Free energy of a spin-1 Heisenberg cluster on a ring of 6

Quantum spins a, b, c, d, e, f of size 1 have H = ΣJ S·S′ = a·b + a·f + b·c + c·d + d·e + e·f. With ħ and Boltzmann's constant 1, bound F = −T ln Z at T = 2.

Bounds are rounded outwards (lower ones down, upper ones up), and the gaps between them come from the printed numbers.

There are 3⁶ = 729 states. With X = S(S + 1) = 2, the means mₙ of Hⁿ over them are m₁ = 0, m₂ = ΣJ²XX′/3 = (6×2²)/3 = 8 and, with no triangles, m₃ = −ΣJ³XX′/6 = −(6×2²)/6 = −4. Exact integer traces give the next ones as 496/3, −260, 141488/27, −428428/27.

Adding angular momenta, b·(a + c) ≥ −3, f·(a + e) ≥ −3 and d·(c + e) ≥ −3, so H ≥ −9. Parallel spins give the ceiling 6.

Z/729 is the mean over the spectrum of φ(x) = exp(−(1/2)x), whose derivatives alternate in sign. A Gauss, Radau or Lobatto rule replaces the spectrum by a few weighted nodes with the same first K moments. It fixes none, one or both of those two ends as nodes, and the others are the roots of an orthogonal polynomial. By Hermite's remainder it overestimates Z if it has a node at −9, and otherwise underestimates it.
K = 2: Radau gives (8/89) φ(−9) + (81/89) φ(8/9) ≈ 8.091 + 0.584, so F ≥ −17.505.
   Radau gives (9/11) φ(−4/3) + (2/11) φ(6) ≈ 1.5936 + 0.0091, so F ≤ −14.126.
K = 3: Lobatto gives (124/2955) φ(−9) + 0.8346 φ(−10/23) + (137/1110) φ(6) ≈ 3.7774 + 1.0373 + 0.0061, so F ≥ −16.330.
   Gauss, from the roots of 2x² + x − 16, gives 0.4559775 φ((−1 − √129)/4) + 0.54402 φ((−1 + √129)/4) ≈ 2.13703 + 0.14905, so F ≤ −14.837.
K = 4: Radau, from the roots of 411x² − 465x − 2692, gives (149/8696) φ(−9) + 0.56808 φ(−2.0554) + 0.4148 φ(3.187) ≈ 1.542 + 1.588 + 0.084, so F ≥ −15.519.
   Radau, from the roots of 93x² + 270x − 446, gives 0.28425 φ(−4.0789) + 0.64985 φ(1.1757) + (149/2261) φ(6) ≈ 2.185 + 0.361 + 0.003, so F ≤ −15.054.
K = 5: Lobatto, from the roots of 13971x² + 17121x − 77192, gives 0.0093570 φ(−9) + 0.39566 φ(−3.0418) + 0.54550 φ(1.8164) + 0.049483 φ(6) ≈ 0.842 + 1.811 + 0.220 + 0.002, so F ≥ −15.296.
   Gauss, from the roots of 447x³ + 654x² − 8911x − 3444, gives 0.15164 φ(−5.0853) + 0.59893 φ(−0.37869) + 0.2494 φ(4.001) ≈ 1.9278 + 0.7238 + 0.0337, so F ≤ −15.158.
K = 6: Radau, from the roots of x³ − 1.04330x² − 17.0994x + 8.71186, gives 0.005584 φ(−9) + 0.2585 φ(−3.906) + 0.5608 φ(0.5015) + 0.1751 φ(4.448) ≈ 0.503 + 1.822 + 0.436 + 0.019, so F ≥ −15.229.
   Radau, from the roots of x³ + 4.984x² − 9.713x − 24.59, gives 0.07953 φ(−5.923) + 0.4806 φ(−1.621) + 0.4038 φ(2.560) + 0.03610 φ(6) ≈ 1.537 + 1.081 + 0.112 + 0.002, so F ≤ −15.193.

Twenty traces took 0.3 s. Gaps are relative to −T ln 729 − F, which is 2.02 at the last row's midpoint, and K = 11 is skipped.
K | F ≥ | F ≤ | gap
6 | −15.229 | −15.193 | 1.8%
7 | −15.2112 | −15.2033 | 0.39%
8 | −15.2078 | −15.2061 | 0.084%
9 | −15.20698 | −15.20667 | 0.015%
10 | −15.206843 | −15.206791 | 0.0026%
12 | −15.2068126 | −15.2068113 | 6.4×10⁻⁵%
For the lower bound at K = 6, the bond-by-bond floor −12 gives −15.266, and the floor −8.62 from a certified diagonalization gives −15.225.

The susceptibility has χT = tr M²e^(−H/T)/Z, with M = ΣSᶻ. The same rules bound that trace, on the spectrum weighted by M², and it is divided by the opposite bound on Z. The mean of M² over all states is ΣX/3 = 4, that of M²H is (2/9)ΣJXX′ = 16/3, and higher powers of H give 328/9, 944/9, 20792/27, 24688/9. With K = 12:
T | F ≥ | F ≤ | χT ≥ | χT ≤
8 | −53.242 | −53.241 | 3.370 | 3.371
4 | −27.390 | −27.389 | 2.819 | 2.820
2 | −15.207 | −15.206 | 1.963 | 1.964
1 | −10.297 | −10.295 | 0.992 | 0.995
1/2 | −8.98 | −8.90 | 0.31 | 0.48